The quadrupole moment Θ_xx of picolinic acid from density matrices under an energy cap

Picolinic acid, C₆H₅NO₂, has the SMILES OC(=O)c1ccccn1, whose order numbers its heavy atoms. It is held planar, with these (y, z) in Å: O1 (1.19, 2.69), C2 (−0.02, 2.09), O3 (−1.07, 2.71), C4 (0.05, 0.59), C5 (−1.16, −0.12), C6 (−1.10, −1.51), C7 (0.15, −2.13), C8 (1.29, −1.33), N9 (1.26, 0.01), H on O1 (1.00, 3.65). The other hydrogens lie on the outer bisectors, with C–H = 1.09 Å. Ĥ is the Coulomb Hamiltonian of 8 of its 10 valence π electrons (56 electrons in all are frozen) in 8 orbitals: π₂² π₃² π₄² π₅² of Hartree–Fock (RHF) in 6-31G, and the 4 virtual π combinations closest to the STO-3G space. Its rounded integrals define a finite-basis problem, not the continuum one. Energies are in mEh, with totals counted from E(RHF) = −434.110 Eh. The Fock levels are π₂ −557 (22% on N9), π₃ −484 (48% on O3), π₄ −399 (37% on C6), π₅ −369, π₆ 133 (20% on C2), π₇ 190 (31% on C8), π₈ 277 (36% on C2) and π₉ 429 (19% on C4). Percentages are uncertified weights of orbitals on atoms and, below, of vectors in excitations i → a of the RHF determinant (only the largest are listed).

ψ is the lowest of 1764 ¹A′ states (in Cs), and A is the quadrupole moment Θ_xx, ½Σq(3x² − r²) over all charges q, about the centre of nuclear charge (in ea₀²). Operators are projected on these states. Enclose ⟨A⟩ in ψ by semidefinite programs over the 1108 elements of the one- and two-electron density matrices, given the electron number N, the spin S and an upper bound U on the energy. Bounds are rounded outwards. Widths are taken from the printed bounds; other table entries, intermediate steps and diagnostics use unrounded values.

The one-electron matrix of A has the rounded eigenvalues −0.48, 1.96, 2.17, 6.47, 7.14, 7.9, 10.52, 11.01, and the nuclei and frozen electrons add −51.96. Filling the unrounded ones from either end with 4 pairs gives A₋ = −31.8 ≤ A ≤ A₊ = 21.2. Shell by shell, RHF gives −51.957 (nuclei and frozen electrons) + 2×4.118 (π₂) + 2×10.313 (π₃) + 2×5.029 (π₄) + 2×4.466 (π₅) ≈ −4.11. Every state has ⟨O†O⟩ ≥ 0 for O ~ aa (D), a†a† (Q) and a†a (G), and ⟨O†O + OO†⟩ ≥ 0 for aaa (T1). For O ~ a†a that keep its spin and spatial symmetry, the eigenstate ψ also obeys 28 Brillouin equations ⟨[Ĥ, O]⟩ = 0 (B) and, being the lowest, stability, ⟨[O†, [Ĥ, O]]⟩ ≥ 0 (St). So ⟨A⟩ lies between the extremes of A over all density matrices that pass these tests and have ⟨Ĥ⟩ ≤ U; no gap is needed. With U = −86.28, from full CI, verified dual solutions give these intervals, whose widths are in units of 0.0373, the distance from RHF's −4.1057 to the uncertified true −4.0684:
conditions | largest block | seconds | energy ≥ | ⟨A⟩ | width
D and occupations ≤ 2 | 36 | 1.5 | −1853 | [−30.9, 21.2] | 1400
DQ | 36 | 1.8 | −606 | [−12.1, 4.5] | 450
DQG | 64 | 3.4 | −101 | [−6.0, −2.2] | 100
DQG + B | 64 | 3.3 | −101 | [−4.8, −3.3] | 40
DQG + T1 | 168 | 13 | −89.7 | [−5.0, −3.1] | 51
DQG + T1 + B | 168 | 14 | −89.7 | [−4.37, −3.76] | 16

B removes 61% of the DQG width. It cannot raise the energy bound, since the relaxed set is closed under orbital rotations. T1 takes the distance from that bound to U from 14.72 to 3.42, for which a square-root law predicts a width of 3.8×√(3.42/14.72) ≈ 1.8; it is 1.9. Keeping occupations between 0 and 2, DQG + B gives [−5.1, −3.0] without D, [−5.1, −3.1] without Q and [−10.6, 2.6] without G.

On states of this N and S, with the squares O†O sorted by O's spin, the DQG certificates read, with rounded multipliers, A + 6.0 ⪰ 0.0643(U − Ĥ) + squares, whose mean in ψ includes 50% from singlet G, 26% from triplet G and 11% from singlet D; and −2.2 − A ⪰ 0.0660(U − Ĥ) + squares, whose mean in ψ includes 44% from singlet G, 27% from triplet G and 13% from singlet D. DQG's extreme one-electron density matrices (uncertified) differ most in:
element | of A | at the minimum | in ψ | at the maximum
π₅–π₈ | 2.19 | −0.093 | −0.011 | 0.099
π₄–π₇ | 2.39 | −0.093 | 0.010 | 0.093
π₅–π₆ | 1.49 | −0.058 | 0.020 | 0.072
π₃–π₆ | 1.37 | −0.091 | −0.010 | 0.038
The minimum has |⟨[Ĥ, O]⟩| = 130 for the rotation of π₄ into π₇, and a violated doublet T1 condition, led by a(π₄) a(π₄) a(π₇). The maximum has |⟨[Ĥ, O]⟩| = 130 for the rotation of π₄ into π₇, and a violated doublet T1 condition, led by a(π₅) a(π₅) a(π₇).

Looser caps give these intervals, beside the extremes over genuine states under the same cap:
cap U | all ¹A′ states (uncertified) | DQG | DQG + B | DQG + B + St
none | – | [−31.8, 21.2] | [−27.6, 18.4] | [−17.5, 8.3]
0 (RHF) | [−8.6, 0.6] | [−9.0, 1.0] | [−6.4, −1.8] | [−6.4, −1.8]
−79.6 (CISD) | [−5.3, −2.8] | [−6.4, −1.8] | [−5.0, −3.2] | [−5.0, −3.2]
−86.28 (full CI) | [−4.113, −4.024] | [−6.0, −2.2] | [−4.8, −3.3] | [−4.8, −3.3]

Under the RHF and CISD caps, DQG + B gives a narrower interval than perfect knowledge of which density matrices belong to states would. With no cap, B and St leave 49% of DQG's interval, and B alone 87%. Every interval contains the RHF value, −4.106, so the direction of the correlation shift is not decided. ⟨A⟩ is negative, as DQG is the first to prove.